Ground-state phase diagram of the hard-core lattice gas on the rectangular lattice

The infinite rectangular lattice consists of the integer points (x, y), with metric R² = x² + 2y². Each site has an occupation n = 0 or 1, and H = Σ V nᵢnⱼ − Σ μ nᵢ, counting each pair once, with couplings labelled by symmetry class. No two particles may form a pair of class 1, 2, 3, 4, 5 or 6.

class | R² | example | pairs per site
1 | 1 | (0,0) to (1,0) | 1
2 | 2 | (0,0) to (0,1) | 1
3 | 3 | (0,0) to (1,1) | 2
4 | 4 | (0,0) to (2,0) | 1
5 | 6 | (0,0) to (2,1) | 2
6 | 8 | (0,0) to (0,2) | 1
7 | 9 | (0,0) to (1,2) | 2
7′ | 9 | (0,0) to (3,0) | 1

Bound the ground-state energy per site, E₀, for all real V₇, V₇′ and μ.

With spatial averages θ = ⟨n⟩ and P = ⟨nᵢnⱼ⟩, the energy per site is E = −μθ + 2V₇P₇ + V₇′P₇′. An inequality that holds in every state of a small cluster can be averaged over all the cluster's symmetry images. That makes it a linear constraint on these moments in any configuration, periodic or not. Below, a, b, c, … are the values on a cluster's sites, in order, and brackets give the classes of their pairs.

On the pair a (0,0), b (3,0) [in class 7′], L₁ = ⟨a(1−b)⟩ = θ − P₇′ ≥ 0.
On the triangle a (0,0), b (2,0), c (1,2) [ab excluded; ac, bc in class 7], the integer N = a+b−c has ⟨N⟩ = θ and ⟨N²⟩ = 3θ − 4P₇, so N(N−1) ≥ 0 gives L₂ = θ − 2P₇ ≥ 0.
On a (0,−1), b (1,−1), c (−1,0), d (0,0), e (1,0), f (2,0), g (0,1), k (1,1) [ab, ac, ad, ae, af, ag, bc, bd, be, bf, bk, cd, ce, cg, ck, de, df, dg, dk, ef, eg, ek, fg, fk, gk excluded; ak, bg in 7; cf in 7′], N = a+b+c+d+e+f+g+k has ⟨N⟩ = 8θ and ⟨N²⟩ = 8θ + 4P₇ + 2P₇′, so (N−1)(N−2) ≥ 0 gives L₃ = 1 − 8θ + 2P₇ + P₇′ ≥ 0.
On a (−1,0), b (0,0), c (1,0), d (2,0), e (−1,1), f (0,1), g (1,1), k (2,1), l (0,2), m (1,2), o (2,2), add these lines, whose means follow the arrows:
  d − (b + c + e + f + g + k + l + m + o) → −8θ
  2al + bm + cl + co + dm → 6P₇
  ek − 2ad → −P₇′
  eo − de → 0, in a further class 8, with R² = 11
  bo − dl → 0, in a further class 9, with R² = 12
Over 28 allowed states the least sum is −1, so L₄ = 1 − 8θ + 6P₇ − P₇′ ≥ 0.

These, with the obvious P₇ ≥ 0 and P₇′ ≥ 0, enclose a polytope with 5 vertices. As E is linear, its least value at a vertex bounds E₀ from below.

vertex | k with Lₖ = 0 | θ | P₇ | P₇′ | E
I | 1, 2 | 0 | 0 | 0 | 0
II | 1, 2, 3, 4 | 1/6 | 1/12 | 1/6 | (V₇ + V₇′ − μ)/6
III | 2, 3 | 1/7 | 1/14 | 0 | (V₇ − μ)/7
IV | 3, 4 | 1/8 | 0 | 0 | −μ/8
V | 1, 4 | 1/9 | 0 | 1/9 | (V₇′ − μ)/9

Periodic structures realize these:
I: the empty lattice.
II: particles only where 2x − y ≡ 0 mod 6 (6-site cell).
III: particles only where 2x − y ≡ 0 mod 7 (7-site cell).
IV: particles only at (0,0), with periods (2,2), (2,−2) (8-site cell).
V: particles only at (0,0), with periods (3,0), (0,3) (9-site cell).

As all 5 are realized, the bound is always exact. A realized vertex is a ground state wherever no adjacent vertex (in brackets) is lower:
I: V₇ + V₇′ ≥ μ (II), V₇ ≥ μ (III), μ ≤ 0 (IV), V₇′ ≥ μ (V).
II: μ ≥ V₇ + V₇′ (I), μ ≥ V₇ + 7V₇′ (III), μ ≥ 4V₇ + 4V₇′ (IV), μ ≥ 3V₇ + V₇′ (V).
III: μ ≥ V₇ (I), V₇ + 7V₇′ ≥ μ (II), μ ≥ 8V₇ (IV).
IV: μ ≥ 0 (I), 4V₇ + 4V₇′ ≥ μ (II), 8V₇ ≥ μ (III), 8V₇′ + μ ≥ 0 (V).
V: μ ≥ V₇′ (I), 3V₇ + V₇′ ≥ μ (II), 8V₇′ + μ ≤ 0 (IV).

The last table starts from the box in which each moment has its own range, and admits the Lₖ by cluster size. It counts the region's vertices and those that a structure realizes. The searches whose results were kept took 0.07 s, with candidate clusters and inequalities already listed.

inequalities | vertices | realized | relative volume
none | 8 | 1 | 2270
up to 2 sites | 6 | 1 | 1130
up to 3 sites | 5 | 1 | 378
up to 8 sites | 5 | 4 | 1.13
up to 11 sites | 5 | 5 | 1.00